Weighted cluster bounds for the t–J model on the trellis lattice at n = 3/4

Spin-½ electrons move on an infinite two-dimensional lattice with sites A and B in each cell, and the operators c are projected so that no site is doubly occupied. Each cell's bonds, with the far end's cell offset in brackets, are of three types:
  α (legs): A–A(1,0), B–B(1,0), with t = 1, J = 0.4
  β (rungs): A–B, with t = 1, J = 0.4
  γ (between ladders): B–A(0,1), B–A(1,1), with t = 0.25, J = 0.03
Each site has five bonds.

  H = Σ_bonds [−t T_ij + J(S_i·S_j − (1/4) n_i n_j)],

with T_ij = Σ_σ (c†_iσ c_jσ + h.c.), n_i = n_i↑ + n_i↓ and S_i the spin at i. There are n = 3/4 electrons per site, or 3/2 per cell, and e is the ground-state energy per site. How well do clusters of 2 to 10 sites bound e from below?

Bounds are rounded outwards (lower ones down, upper ones up), and a tiny safety margin can shift even round values. Unless stated otherwise, gaps and percentages come from the printed numbers.

Single bonds. Sharing each site's terms equally among its bonds writes H − μ Σ n_i, with μ = 3, as a sum of two-site operators h.
  α, 2 per cell: h = −T_12 + 0.4 S_1·S_2 − 0.1 n_1 n_2 − 0.6(n_1 + n_2). With N = 0 to 2 electrons the lowest levels are 0, −1.6 and −1.6.
  β, 1 per cell: the same h as α.
  γ, 2 per cell: h = −0.25 T_12 + 0.03 S_1·S_2 − 0.0075 n_1 n_2 − 0.6(n_1 + n_2). The levels are 0, −0.85 and −1.23.
A cell has ⟨Σ n_i⟩ = 1.5, so e ≥ [2 × (−1.6) − 1.6 + 2 × (−1.23) + 3 × 1.5]/2 = −1.3800.

Upper bounds come from trial states. Uncorrelated sites, filled at random, have energy about −0.0886. A Fermi sea with one fixed spin direction on each site (hardly any net spin) gives e ≤ −0.5766. Separate strips holding 3/5 of the bonds, in matrix-product states of bond dimension 120, give e ≤ −0.7240. A gap is the distance from a lower bound to −0.7240, relative to the energy −0.0886 + 0.7240 = 0.6354 gained over the uncorrelated sites.

Anderson's clusters. Averaging a ground state over the lattice's symmetries keeps its energy and gives equivalent terms equal means. All sites are equivalent. So if a cluster operator h has the same total coefficient, for each type of term, as one cell of H − μ Σ n_i, then 2e − 1.5μ = ⟨h⟩, which is at least the lowest level λ of h over all sectors of particle number and Sᶻ. Each bound has its own best μ, and a cluster's means refer to a mixture of the lowest states of h with the right density. Several clusters (I, II, …) may share h, and then their λ add. In equal sharing, each of them counts once for every symmetric copy that it has per cell. The table gives the lower bound on e when each total is shared equally, and when the shares are optimized. Sites are named by position, so B10 is site B of cell (1,0).
row | sites | shape | bonds | largest sector | equal weights | optimized | gap | seconds
(a) | A00 B00 A10; B00 A01 A11 | path; triangle | 1α 1β; 1α 2γ | 6 | −1.1764 | −1.1530 | 68% | <0.1
(b) | A00 B00 B10 A11 | triangle, one dangling site | 1α 1β 2γ | 12 | −1.2648 | −1.0957 | 58% | <0.1
(c) | A00 B00 A10 B10 A11 | triangle, 4-ring | 2α 2β 2γ | 30 | −0.9959 | −0.9695 | 39% | 0.1
(d) | A00 B00 A01 B10 A11 | two triangles, one dangling site | 2α 1β 3γ | 30 | −1.1070 | −1.0559 | 52% | 0.1
(e) | A00 B00 A01 A10 B10 A11 | two triangles, 4-ring | 3α 2β 3γ | 90 | −0.9485 | −0.9263 | 32% | 0.3
(f) | B00 A01 B10 A11 B11 A21 | three triangles, one dangling site | 3α 1β 4γ | 90 | −1.0366 | −0.9339 | 33% | 0.2
(g) | A01 B01 B10 A11 B11 A21 B21 | triangle, two 4-rings | 4α 3β 2γ | 210 | −0.9192 | −0.8694 | 23% | 0.8
(h) | B00 A01 A10 B10 A11 B20 A21 | four triangles, one dangling site | 4α 1β 5γ | 210 | −1.0511 | −0.9330 | 33% | 1
(i) | A00 B00 A10 B10 A11 A20 B20 A21 | three triangles, two 4-rings | 5α 3β 4γ | 560 | −0.9014 | −0.8412 | 18% | 0.9
(j) | B00 A01 A10 B10 A11 B11 B20 A21 | four triangles, two dangling sites | 4α 2β 5γ | 560 | −1.0018 | −0.9293 | 32% | 0.9
(k) | A01 B01 B10 A11 B11 A21 B21 A31 B31 | triangle, three 4-rings | 6α 4β 2γ | 1680 | −0.8940 | −0.8410 | 18% | 1
(l) | B00 A01 B10 A11 B11 B20 A21 B21 A31 | five triangles, 4-ring | 6α 2β 6γ | 1680 | −0.9316 | −0.8403 | 18% | 2
(m) | A01 B01 B10 A11 B11 B20 A21 B21 A31 B31 | three triangles, three 4-rings | 7α 4β 4γ | 4200 | −0.8585 | −0.8156 | 14% | 23
(n) | B00 A01 A10 B10 A11 B11 B20 A21 B21 A31 | five triangles, 4-ring, one dangling site | 6α 3β 6γ | 4200 | −0.9159 | −0.8380 | 18% | 8
With equal weights (b), (f), (h), (j), (l) and (n) each lose to some smaller cluster. Optimized, (i) with 8 sites beats every equal-weight row. At equal size, optimized (g) beats (h) despite having fewer bonds.

Number the sites as listed, from 1. Row (a) has bonds α 13, β 12 in I and α 23, γ 12 13 in II. Its optimized weights, at μ = 2.685, round to
  h on I = −1.452 T_13 − T_12 + 0.77 S_1·S_3 + 0.4 S_1·S_2 − 0.015 n_1 n_3 − 0.1 n_1 n_2 − 1.711 n_1 − 0.852 n_2 − 1.111 n_3.
  h on II = −0.548 T_23 − 0.5(T_12 + T_13)/2 + 0.03 S_2·S_3 + 0.06(S_1·S_2 + S_1·S_3)/2 − 0.185 n_2 n_3 − 0.015(n_1 n_2 + n_1 n_3)/2 − 0.485 n_1 − 1.211(n_2 + n_3)/2.
With 0, 1, 2, … electrons the lowest levels are about 0.00, −3.17, −4.415, −4.415 on I; 0.00, −1.31, −1.919, −1.919 on II. The proved minima give e ≥ [−4.4151 − 1.9186 + 2.685 × 1.5]/2 = −1.1531. A separate certificate, not shown, has less rounded coefficients, and its own minima over all particle numbers give −1.1530.

Row (c) has bonds α 13 24, β 12 34, γ 25 45. Its optimized weights, at μ = 1.45, round to
  h = −0.94 T_13 − 1.06 T_24 − (T_12 + T_34)/2 − 0.5(T_25 + T_45)/2 + 0.02 S_1·S_3 + 0.78 S_2·S_4 + 0.4(S_1·S_2 + S_3·S_4)/2 + 0.06(S_2·S_5 + S_4·S_5)/2 − 0.31 n_1 n_3 + 0.11 n_2 n_4 − 0.1(n_1 n_2 + n_3 n_4)/2 − 0.015(n_2 n_5 + n_4 n_5)/2 − 1.15(n_1 + n_3)/2 − 1.52(n_2 + n_4)/2 − 0.23 n_5.
The levels are about 0.00, −2.23, −3.78, −4.114, −4.114, −3.86. The proved minimum gives e ≥ [−4.1144 + 1.45 × 1.5]/2 = −0.9697. A separate certificate with less rounded coefficients gives −0.9695.

Row (f) has bonds α 13 24 46, β 45, γ 12 14 34 36. Its optimized weights, at μ = 1.66, round to
  h = −0.12 T_13 − 1.88(T_24 + T_46)/2 − T_45 − 0.13(T_12 + T_36)/2 − 0.37(T_14 + T_34)/2 + 0.8(S_2·S_4 + S_4·S_6)/2 + 0.4 S_4·S_5 − 0.06(S_1·S_2 + S_3·S_6)/2 + 0.12(S_1·S_4 + S_3·S_4)/2 + 0.25 n_1 n_3 − 0.45(n_2 n_4 + n_4 n_6)/2 − 0.1 n_4 n_5 − 0.06(n_1 n_2 + n_3 n_6)/2 + 0.045(n_1 n_4 + n_3 n_4)/2 − 0.75(n_1 + n_3)/2 − 0.47(n_2 + n_6)/2 − 1.62 n_4 − 0.48 n_5.
The levels are about 0.00, −2.79, −3.73, −4.17, −4.358, −4.359, −4.17. The proved minimum gives e ≥ [−4.3588 + 1.66 × 1.5]/2 = −0.9344. A separate certificate with less rounded coefficients gives −0.9339.

Row (i) has bonds α 13 24 36 47 58, β 12 34 67, γ 25 45 48 78. In its certificate, at μ = 1.4, h is the sum over rows of the coefficient times the average of the operators.
operators | equal share | mean at equal shares (uncertified) | optimized coefficient, rounded
T_ij on α bonds, total −2:
  T_13, T_36 | 2/5 | 0.54 | −0.67
  T_24, T_47 | 2/5 | 0.51 | −1.15
  T_58 | 1/5 | 0.19 | −0.18
T_ij on β bonds, total −1:
  T_12, T_67 | 2/3 | 0.33 | −0.46
  T_34 | 1/3 | 0.47 | −0.54
T_ij on γ bonds, total −0.5:
  T_25, T_78 | 1/2 | 0.12 | −0.18
  T_45, T_48 | 1/2 | 0.30 | −0.32
S_i·S_j on α bonds, total 0.8:
  S_1·S_3, S_3·S_6 | 2/5 | −0.08 | 0.22
  S_2·S_4, S_4·S_7 | 2/5 | −0.07 | 0.59
  S_5·S_8 | 1/5 | −0.57 | −0.01
n_i n_j on α bonds, total −0.2:
  n_1 n_3, n_3 n_6 | 2/5 | 0.37 | −0.03
  n_2 n_4, n_4 n_7 | 2/5 | 0.37 | 0.14
  n_5 n_8 | 1/5 | 0.81 | −0.31
S_i·S_j on β bonds, total 0.4:
  S_1·S_2, S_6·S_7 | 2/3 | −0.37 | 0.09
  S_3·S_4 | 1/3 | −0.08 | 0.31
n_i n_j on β bonds, total −0.1:
  n_1 n_2, n_6 n_7 | 2/3 | 0.56 | 0.01
  n_3 n_4 | 1/3 | 0.29 | −0.11
S_i·S_j on γ bonds, total 0.06:
  S_2·S_5, S_7·S_8 | 1/2 | −0.06 | −0.05
  S_4·S_5, S_4·S_8 | 1/2 | −0.04 | 0.11
n_i n_j on γ bonds, total −0.015:
  n_2 n_5, n_7 n_8 | 1/2 | 0.68 | −0.075
  n_4 n_5, n_4 n_8 | 1/2 | 0.48 | 0.06
n_i, total −2.8:
  n_1, n_6 | 1/4 | 0.76 | −0.54
  n_2, n_7 | 1/4 | 0.76 | −0.88
  n_3 | 1/8 | 0.59 | −0.51
  n_4 | 1/8 | 0.57 | −1.04
  n_5, n_8 | 1/4 | 0.90 | 0.17
The levels are about 0.00, −1.85, −2.93, −3.37, −3.66, −3.781, −3.783, −3.773, −3.64. The proved minimum gives e ≥ [−3.7828 + 1.4 × 1.5]/2 = −0.8414. A separate certificate with less rounded coefficients gives −0.8412. Equal weights let ⟨S_2·S_4⟩ exceed ⟨S_5·S_8⟩ by 0.50, and the optimum brings both to about −0.22.

Reweighting (i) gains 0.0602, or 34% of its gap at equal weights. By the unrounded bounds of separate runs, reweighting only S_i·S_j gives 68% of that gain, only n_i gives 48%, only n_i n_j gives 44% and only T_ij gives 29%. Reweighting all but S_i·S_j gives 64%, all but n_i gives 95%, all but n_i n_j gives 99% and all but T_ij gives 87%.

The gap 0.1172 of (i) splits among the terms of H by the difference of their uncertified means:
term | coefficient per site | mean in the bound | in the best trial state | part of the gap
T_ij on α bonds | −1 | 0.429 | 0.382 | 0.047
T_ij on β bonds | −0.5 | 0.324 | 0.319 | 0.003
T_ij on γ bonds | −0.25 | 0.256 | 0.000 | 0.064
S_i·S_j on α bonds | 0.4 | −0.215 | −0.172 | 0.017
S_i·S_j on β bonds | 0.2 | −0.074 | −0.150 | −0.015
S_i·S_j on γ bonds | 0.03 | −0.061 | 0.000 | 0.002
Three smaller terms, not listed, make up −0.001.

Result: −0.8156 ≤ e ≤ −0.7240, a gap of 14%. The lower bound comes from row (m), by a separate certificate that is not shown. The best mean-field energy found, −0.5766, is too high by 0.1474 to 0.2390.